Two qubits with ZZ coupling, and two modes with anisotropic and transverse coupling

With Pauli matrices X, Y, Z and untruncated oscillators a and b, in units of a's quantum,
H = 0.25Z₁Z₂ + a†a + 2b†b + [(0.5X₁ − 0.25iY₁ + 0.25X₂ − 0.125iY₂)a† + h.c.] + 0.3X₁(b + b†).
Bound the ground energy E from below, by sums of squares and by constraints on the ground state's moments.

Bounds are rounded outwards (lower ones down, upper ones up). Gaps and percentages come from the printed numbers, unless stated otherwise.

H is real and commutes with Z₁Z₂(−1)^(a†a + b†b). A Ritz state with up to 8 quanta gives E ≤ −0.74845983, which is S ≈ 0.498 below the uncoupled level at −0.250. Dropping the squares A†A with A = 0.5X₁ − 0.25iY₁ + 0.25X₂ − 0.125iY₂ + a and 2A†A with A = 0.15X₁ + b leaves −0.435625 − 0.25Z₁ − 0.0625Z₂ − 0.25(X₁X₂ − Z₁Z₂) − 0.0625Y₁Y₂, so E ≥ −1.0501, a gap of 0.61 S.

Any other squares A†A may be dropped too, if what remains acts on the qubits alone. Letting A combine a, a†, b, b† and qubit operators of the same symmetry gives −0.8121, closing 79% of that gap. Further terms in A, the best pair first, with the runners-up in brackets:
Z₁Z₂a and Z₁Z₂a†: −0.7600, 96% closed (in their place, the pair with Y₁Y₂a would reach about −0.7638 and that with Z₁a −0.7787).
Z₁a and Z₁a†: −0.7577, 97% closed (in their place, the pair with Z₂a would reach about −0.7578 and that with Y₁Y₂b −0.7591).
iY₁X₂a and iY₁X₂a†: −0.7548, 98% closed (in their place, the pair with X₁X₂a would reach about −0.7552 and that with Z₂a −0.7558).
Z₁Z₂b and Z₁Z₂b†: −0.7534, 98% closed (in their place, the pair with Y₁Y₂b would reach about −0.7535 and that with Z₁b −0.7545).

Pruned and rounded, such a certificate is H = R + Σ Qᵢⱼvᵢ†vⱼ, with Q positive semidefinite and given by its lower triangle:
v = (X₁, iY₁, iY₁Z₂, Z₁X₂, iZ₁Y₂, a, a†, b, Z₁a, Z₁Z₂a, Z₁Z₂a†),
Q = [0.237; 0, 0.148; −0.15, −0.047, 0.174; −0.069, −0.03, 0.07, 0.125; 0, −0.022, 0.03, −0.047, 0.052; 0.112, −0.104, −0.009, 0.051, 0.004, 0.241; 0.043, 0.061, −0.055, −0.051, 0.004, −0.036, 0.042; 0.3, 0, 0, 0, 0, 0, 0, 2; −0.085, 0.137, 0.065, 0.148, −0.079, 0, 0, 0, 0.421; −0.082, −0.029, 0.16, −0.018, 0.095, 0.025, −0.018, 0, 0, 0.277; −0.036, −0.036, 0.048, 0.028, 0.007, 0.018, −0.025, 0, 0, 0.036, 0.019].
Expanding reproduces H's terms with oscillators, for example:
X₁a: 0.112 + 0.043 + 0.137 + 0.16 + 0.048 = 0.5
iY₁a: 0.085 + 0.104 + 0.061 = 0.25
X₂a: 0.148 + 0.095 + 0.007 = 0.25
iY₂a: 0.018 + 0.028 + 0.079 = 0.125
X₁b: 0.3
a†a: 0.241 + 0.042 + 0.421 + 0.277 + 0.019 = 1
b†b: 2
X₁Z₂a: −0.029 − 0.036 + 0.065 = 0
iY₁Z₂a: 0.082 − 0.036 + 0.009 − 0.055 = 0
Z₁X₂a: 0.051 − 0.051 = 0
What remains is R = −0.797, so E ≥ −0.797. This short version closes 84% of the first gap.

Allowing every A that is linear in the oscillators is the same as minimizing ⟨H⟩ over moments of degree 2 with all ⟨A†A⟩ ≥ 0, and gives −0.7533. An eigenstate also has ⟨[H, O]⟩ = 0, which that optimum violates. Of the most violated cases, these four gain most, with shares from unrounded bounds:
[H, X₁Z₂a] = −0.5Z₂ + 0.125X₁X₂ − 0.25iX₁Y₂ − 0.25Z₁Z₂ + 0.5iY₁a − X₁Z₂a − 0.25(X₁X₂a² − X₁X₂a†a) − 0.5i(X₁Y₂a² + X₁Y₂a†a) + 0.5(Z₁Z₂a² − Z₁Z₂a†a) has the mean −0.076. Imposed alone, it closes 48% of what is left.
[H, X₁a] = −0.5 − 0.25Z₁ − 0.25X₁X₂ + 0.125iX₁Y₂ − X₁a + 0.5iY₁Z₂a + 0.5(Z₁a² − Z₁a†a) has the mean 0.051. Imposed alone, it closes 33% of what is left.
[H, Z₁X₂a] = −0.25Z₁ + 0.25X₁X₂ − 0.5iY₁X₂ − 0.125Z₁Z₂ + 0.5iY₂a − Z₁X₂a − 0.5(X₁X₂a² − X₁X₂a†a) − i(Y₁X₂a² + Y₁X₂a†a) + 0.25(Z₁Z₂a² − Z₁Z₂a†a) − 0.6i(Y₁X₂ab + Y₁X₂b†a) has the mean 0.058. Imposed alone, it closes 28% of what is left.
[H, iY₂a] = −0.125 − 0.25Z₂ − 0.5iX₁Y₂ − 0.25Y₁Y₂ − iY₂a + 0.5Z₁X₂a − 0.5(Z₂a² + Z₂a†a) has the mean 0.058. Imposed alone, it closes 20% of what is left.
A ground state has ⟨O†[H, O]⟩ ≥ 0 as well, since O cannot lower its energy. The cases that limit the fourth moments are
O = a²: ⟨X₁a†²a − 0.5iY₁a†²a + 0.5X₂a†²a − 0.25iY₂a†²a + 2a†²a²⟩ ≤ 0.
O = ab: ⟨0.3X₁a†b†a + 0.5X₁a†b†b − 0.25iY₁a†b†b + 0.25X₂a†b†b − 0.125iY₂a†b†b + 3a†b†ab⟩ ≤ 0.
O = b²: ⟨0.6X₁b†²b + 4b†²b²⟩ ≤ 0.

In the table O runs over the products whose commutator fits the degree, and ⟨Oᵢ†[H, Oⱼ]⟩ is a positive matrix.
constraints | moments | lower bound | gap/S | time
degree 2: squares | 65 | −0.7533 | 0.0097 | 20 ms
and [H, O] | 65 | −0.74946 | 0.0020 | 20 ms
and O†[H, O] | 65 | −0.74944 | 0.0020 | 50 ms
degree 4: squares alone | 291 | −0.7533 | 0.0097 | 0.3 s
and O†[H, O] for O = a², ab, b² | 291 | −0.748482 | 4.5e-5 | 0.2 s
and [H, O] | 291 | −0.74846072 | 1.8e-6 | 0.3 s
and O†[H, O] | 291 | −0.74845985 | 4.0e-8 | 1 s
Squares of degree 4 alone gain nothing, as their quartic terms cannot cancel. The solver's residuals are bounded with the ground state's ‖aᵏψ‖ ≤ 1.125ᵏ and ‖bᵏψ‖ ≤ 0.15ᵏ, which follow from taking those powers for O. Maximizing ⟨H⟩ under the last row's constraints gives E ≤ −0.7484591 with no trial state.

With ⟨H⟩ held below the Ritz bound, the sixth row encloses these moments of the equal mixture of ground states:
moment | first row's optimum (uncertified) | proved
⟨Z₁Z₂⟩ | −0.536 | [−0.5323, −0.5321]
⟨X₁a⟩ | −0.601 | [−0.5759, −0.5758]
⟨iY₁a⟩ | −0.121 | [−0.1522, −0.1520]
⟨X₂a⟩ | −0.550 | [−0.5332, −0.5330]
⟨iY₂a⟩ | −0.035 | [0.0080, 0.0081]
⟨X₁b⟩ | −0.134 | [−0.1289, −0.1288]
⟨a²⟩ | 0.403 | [0.3841, 0.3842]
⟨a†a⟩ | 0.370 | [0.3441, 0.3442]
⟨b†b⟩ | 0.018 | [0.0170, 0.0171]